Rydberg blockade on a 9-site patch of the triangular lattice, at detuning Δ = 1.5

9 atoms sit on a triangular grid of spacing 1 (dots are empty):
 .   .   1
   2   3   4
 5   6   7
   .   8   9
A radius of 1.9 blockades 24 pairs: 1–2, 1–3, 1–4, 1–7, 2–3, 2–5, 2–6, 2–7, 3–4, 3–5, 3–6, 3–7, 3–8, 4–6, 4–7, 4–9, 5–6, 5–8, 6–7, 6–8, 6–9, 7–8, 7–9, 8–9. No such pair may be doubly excited. In units of half the Rabi frequency, H = −Σ σˣᵢ − Δk on the allowed configurations, where k counts excited atoms and Δ = 1.5. Bound the lowest energy E₀.

Bounds, including those on Hψ/ψ, ⟨k⟩ and the cliques' levels, are rounded outwards (lower ones down, upper ones up). Widths come from the printed bounds.

Keeping the blockade only inside the cliques {1,4,7}, {2,3,5,6}, {8,9} enlarges the space, which can only lower the energy. Each clique is then a superatom whose drive grows as √size, with lowest level −(1.5 + √(2.25 + 4×4))/2 > −2.887, −(1.5 + √(2.25 + 4×3))/2 > −2.638 and −(1.5 + √(2.25 + 4×2))/2 > −2.351, so E₀ ≥ −2.887 − 2.638 − 2.351 = −7.876.

Off-diagonal elements are ≤ 0, so E₀ ≥ min Hψ/ψ for any ψ > 0 (Barta). The N(k) configurations with k excitations leave at most F(k) atoms free to be excited. Take ψ = 0.88ᵏ. Then Hψ/ψ (last column) is lowest for an excited set that leaves the most free:
k | N | such a set | its free atoms | F | −k/0.88 − 1.5k − 0.88F ≥
0 | 1 | {} | {1…9} | 9 | −7.92
1 | 9 | {1} | {5,6,8,9} | 4 | −6.16
2 | 12 | {1,5} | {9} | 1 | −6.16
3 | 2 | {1,5,9} | {} | 0 | −7.91
So this ψ gives E₀ ≥ −7.92. From above, ψ = 1.2ᵏ weights the rows by N×1.44ᵏ ≈ 1, 13.0, 24.9, 5.97. The unrounded weights give ⟨k⟩ ≥ 1.799, so E₀ ≤ −(1.5 + 2/1.2)⟨k⟩ ≤ −5.69.

Now let ψ be any function of k. Barta gives E₀ ≥ −6.59 if every ratio r(k) = ψ(k+1)/ψ(k) has F(k)r(k) ≤ 6.59 − 1.5k − k/r(k−1). Rounding each down:
  r(0) = 6.59/9 → 0.732
  r(1) = (6.59 − 1.5 − 1/0.732)/4 → 0.93
  r(2) = (6.59 − 3 − 2/0.93)/1 → 1.439
and finally 6.59 − 4.5 − 3/1.439 ≈ 0.0052 ≥ 0. This is a tridiagonal eigenproblem with squared off-diagonals (k+1)F(k) = 9, 8, 3. Rayleigh's upper bound replaces F(k) by its mean (k+1)N(k+1)/N(k), giving 9, 2²×12/9 ≈ 5.33, 3²×2/12 ≈ 1.50.

Or each excited atom brings its own factor:
atoms | neighbours | factor | true occupation ≈
1, 5, 9 | 1: {2,3,4,7} | 1.07 | 0.42
2, 4, 8 | 2: {1,3,5,6,7} | 1.07 | 0.27
3, 6, 7 | 3: {1,2,4…8} | 0.3 | 0.01
Of the 24 configurations, none is worse than the first of these three:
  none excited, all free: −6×1.07 − 3×0.3 ≥ −7.320
  {2,4,8} excited, none free: −4.5 − 3/1.07 ≥ −7.304
  {1,5,9} excited, none free: −4.5 − 3/1.07 ≥ −7.304
So E₀ ≥ −7.320, against −7.92 with one factor.

Barta's and Rayleigh's bounds, each optimized separately, with parameters counted after symmetry and widths relative to the 1.712806 that driving provably gains below −4.5:
  ψ(k), from the two tridiagonal eigenvalues (3 parameters): [−6.5873, −5.9104], 40%
  a factor per excited atom (3 parameters): [−7.3057, −6.1272], 69%
  × a function of k (5 parameters): [−6.3787, −6.1461], 14%
  × a factor per free atom (8 parameters): [−6.2975, −6.2012], 5.6%
  × pair factors at distance 2 in the blockade graph (9 parameters): [−6.212808, −6.212806], <0.001%
  eigenvector (all 24 configurations): [−6.212807, −6.212806]

Elsewhere ψ(k) gives [−1.81, −1.73] at Δ = −4, [−4.31, −3.86] at Δ = 0, [−7.64, −6.97] at Δ = 2 and [−60.16, −60.07] at Δ = 20. For large Δ the ends approach −3Δ − 3/Δ and −3Δ − 1.50/Δ.